A quantum dot of 23 unit cubes in three layers

Layer 1:
· A · · ·
· B · · ·
· C D E ·
F G H I ·
· · · J ·

Layer 2:
· · · · ·
· · K · ·
· L M N ·
O P Q R ·
· · · · ·

Layer 3:
· · · · ·
· · · · ·
· S · T U
· V · W ·
· · · · ·

Layers are stacked along z, with x to the right and y up the page. Bound the lowest eigenvalue λ of the continuum −∇² in the union of A to W, with ψ = 0 on its surface. How much does λ rise when one cube is removed?

Bounds, including those on each rise, are rounded outwards (lower ones down, upper ones up). Gaps and rises come from the printed bounds.

Enlarging the dot lowers λ, so the enclosing 5×5×3 box gives λ ≥ π²(1/25 + 1/25 + 1/9) ≥ 1.886. The ball of the same volume 23, with a radius just under 1.7642, lies lower too (Faber–Krahn), so λ ≥ π²/1.7642² ≥ 3.171. Along a wall-to-wall chord of length ℓ, the kinetic energy is at least π²/ℓ² per unit probability. Summed over the axis-parallel chords through a point, 1/ℓ² is 1/16 + 1/16 + 1/9 = 17/72 in G; 1/16 + 1/9 + 1/9 = 41/144 in C and I; 1/9 + 1/9 + 1/9 = 1/3 in E; 1/16 + 1/9 + 1/4 = 61/144 in P, Q and R; 1/9 + 1/9 + 1/4 = 17/36 in L, M and N; 1/16 + 1/4 + 1/4 = 9/16 in H; and no less in A, B, D, F, J, K, O, S, T, U, V and W. So λ ≥ 17π²/72 ≥ 2.330.

A plane section, which costs at least its own lowest level (certified separately), can replace two of the chords. Each cube then pays for its section and for the chord normal to it.

normal | sections and their lower bounds | a cheapest cube | λ ≥
x | ABCGLPSV, EIJNRTW 3.47; DHKMQ 4.69; FO 12.33; U 19.73 | G: 3.47 + π²/16 | 4.08
y | FGHIOPQRVW 2.85; CDELMNSTU 3.39; A, B, J, K 19.73 | G: 2.85 + π²/16 | 3.46
z | KLMNOPQR 3.21; ABCDEFGHIJ 3.33; TUW 9.58; SV 12.33 | L: 3.21 + π²/9 | 4.30

The inscribed 3×2×2 box CDEGHILMNPQR gives λ ≤ 11π²/18 ≤ 6.032. A better trial state mixes the normalized ground states of four boxes, each extended by zero: u₁ on CDEGHILMNPQR (3×2×2, level 6.032), u₂ on CGLPSV (1×2×3, level 13.44), u₃ on EINRTW (1×2×3, level 13.44) and u₄ on KMQ (1×3×1, level 20.84). Where they overlap, (∫uᵢuⱼ, ∫∇uᵢ·∇uⱼ) is (0.290, 1.36) for u₁u₂ and u₁u₃; (0.348, 1.63) for u₁u₄. These are rounded to the safe side, and ψ = 50u₁ + 3u₂ + 3u₃ + 2u₄ has ∫ψ² ≥ 2765.6 and ∫|∇ψ|² ≤ 16547.28, so λ ≤ 5.984.

Hersch's method gives each shared face its own number p, and adds p∫ψ² over that face to the energy on one side and −p∫ψ² on the other, which changes nothing in total. Each cube then separates into intervals with these Robin coefficients at their ends (∞ at walls), and λ is at least the lowest cube's level. The table gives each interval's two coefficients and its ground state, with rounded constants and coordinates measured within the cube, and adds up the exact levels, each rounded down.

cube | x ends: ground state | y | z | level ≥
A | (∞, ∞): sin(πx) | (−3.7, ∞): sinh(3.70(1−y)) | (∞, ∞): sin(πz) | 9.86 − 13.66 + 9.86 = 6.06
B | (∞, ∞): sin(πx) | (−3.7, 3.7): exp(−3.7y) | (∞, ∞): sin(πz) | 9.86 − 13.69 + 9.86 = 6.03
C | (∞, −0.3): sin(1.35x) | (−0.2, 3.7): sin(1.10(1−y) + 0.29) | (∞, 0): sin(πz/2) | 1.82 + 1.21 + 2.46 = 5.49
D | (0.3, 0.7): cos(0.945x − 0.31) | (0.1, ∞): sin(1.63(1−y)) | (∞, −0.3): sin(1.35z) | 0.89 + 2.66 + 1.82 = 5.37
E | (−0.7, ∞): sin(0.921(1−x)) | (0, ∞): cos(πy/2) | (∞, −0.2): sin(1.43z) | 0.84 + 2.46 + 2.05 = 5.35
F | (∞, −2.4): sinh(2.36x) | (∞, ∞): sin(πy) | (∞, −0.5): sin(1.17z) | −5.56 + 9.86 + 1.35 = 5.65
G | (2.4, −0.5): sin(0.651x + 0.26) | (∞, 0.2): sin(1.69y) | (∞, −0.1): sin(1.50z) | 0.42 + 2.85 + 2.26 = 5.53
H | (0.5, 0.5): cos(0.960x − 0.48) | (∞, −0.1): sin(1.50y) | (∞, −0.1): sin(1.50z) | 0.92 + 2.26 + 2.26 = 5.44
I | (−0.5, ∞): sin(1.17(1−x)) | (3.7, 0): cos(1.25(1−y)) | (∞, 0): sin(πz/2) | 1.35 + 1.55 + 2.46 = 5.36
J | (∞, ∞): sin(πx) | (∞, −3.7): sinh(3.70y) | (∞, ∞): sin(πz) | 9.86 − 13.66 + 9.86 = 6.06
K | (∞, ∞): sin(πx) | (−3.7, ∞): sinh(3.70(1−y)) | (∞, ∞): sin(πz) | 9.86 − 13.66 + 9.86 = 6.06
L | (∞, −0.2): sin(1.43x) | (−0.2, ∞): sin(1.43(1−y)) | (0, 2.6): cos(1.15z) | 2.05 + 2.05 + 1.33 = 5.43
M | (0.2, 0.5): cos(0.802x − 0.24) | (0.1, 3.7): sin(1.31(1−y) + 0.34) | (0.3, ∞): sin(1.74(1−z)) | 0.64 + 1.70 + 3.03 = 5.37
N | (−0.5, ∞): sin(1.17(1−x)) | (0.1, ∞): sin(1.63(1−y)) | (0.2, 2.1): sin(1.21(1−z) + 0.52) | 1.35 + 2.66 + 1.46 = 5.47
O | (∞, −2.8): sinh(2.78x) | (∞, ∞): sin(πy) | (0.5, ∞): sin(1.84(1−z)) | −7.72 + 9.86 + 3.37 = 5.51
P | (2.8, −0.2): sin(1.03x + 0.35) | (∞, 0.2): sin(1.69y) | (0.1, 2.7): sin(1.23(1−z) + 0.43) | 1.05 + 2.85 + 1.50 = 5.40
Q | (0.2, 0.3): cos(0.691x − 0.28) | (∞, −0.1): sin(1.50y) | (0.1, ∞): sin(1.63(1−z)) | 0.47 + 2.26 + 2.66 = 5.39
R | (−0.3, ∞): sin(1.35(1−x)) | (∞, −0.1): sin(1.50y) | (0, 2.4): cos(1.13z) | 1.82 + 2.26 + 1.27 = 5.35
S | (∞, ∞): sin(πx) | (−0.1, ∞): sin(1.50(1−y)) | (−2.6, ∞): sinh(2.57(1−z)) | 9.86 + 2.26 − 6.61 = 5.51
T | (∞, 3.7): sin(2.54x) | (0.5, ∞): sin(1.84(1−y)) | (−2.1, ∞): sinh(2.03(1−z)) | 6.45 + 3.37 − 4.12 = 5.70
U | (−3.7, ∞): sinh(3.70(1−x)) | (∞, ∞): sin(πy) | (∞, ∞): sin(πz) | −13.66 + 9.86 + 9.86 = 6.06
V | (∞, ∞): sin(πx) | (∞, 0.1): sin(1.63y) | (−2.7, ∞): sinh(2.67(1−z)) | 9.86 + 2.66 − 7.16 = 5.36
W | (∞, ∞): sin(πx) | (∞, −0.5): sin(1.17y) | (−2.4, ∞): sinh(2.36(1−z)) | 9.86 + 1.35 − 5.56 = 5.65

Hence λ ≥ 5.35, set by E and R, which beats the planes' 4.30. Subdividing tightens this. Each row below uses the optimal p on its grid for the lower bound, and Rayleigh–Ritz with piecewise triquadratic functions for the upper one. Graded parts grow as 1:3:5 from both ends.

parts per side | numbers p | functions | lower | upper | gap/upper | time
1 | 34 | 73 | 5.42 | 5.79 | 6.4% | 9 ms
2 equal | 412 | 971 | 5.52 | 5.71 | 3.3% | 50 ms
4 equal | 3856 | 9655 | 5.598 | 5.688 | 1.6% | 0.6 s
4 graded | 3856 | 9655 | 5.623 | 5.682 | 1.0% | 0.6 s
6 graded | 13644 | 34883 | 5.648 | 5.678 | 0.53% | 8.3 s

Removing a cube can only raise λ. The same method encloses the new level, here for seven of the cubes, favouring the well-occupied ones, beside the (uncertified) probability that each held before. Rises are measured from [5.648, 5.678].

removed | probability | lower | upper | rise
C, which cuts off AB | 5.3% | 6.49 | 6.61 | 14% to 18%
D | 13% | 8.29 | 8.57 | 46% to 52%
H | 13% | 8.19 | 8.51 | 44% to 51%
L | 6.4% | 6.569 | 6.658 | 15% to 18%
M, which cuts off K | 16% | 8.72 | 8.99 | 53% to 60%
Q | 14% | 8.65 | 8.98 | 52% to 59%
R | 5.0% | 6.34 | 6.46 | 11% to 15%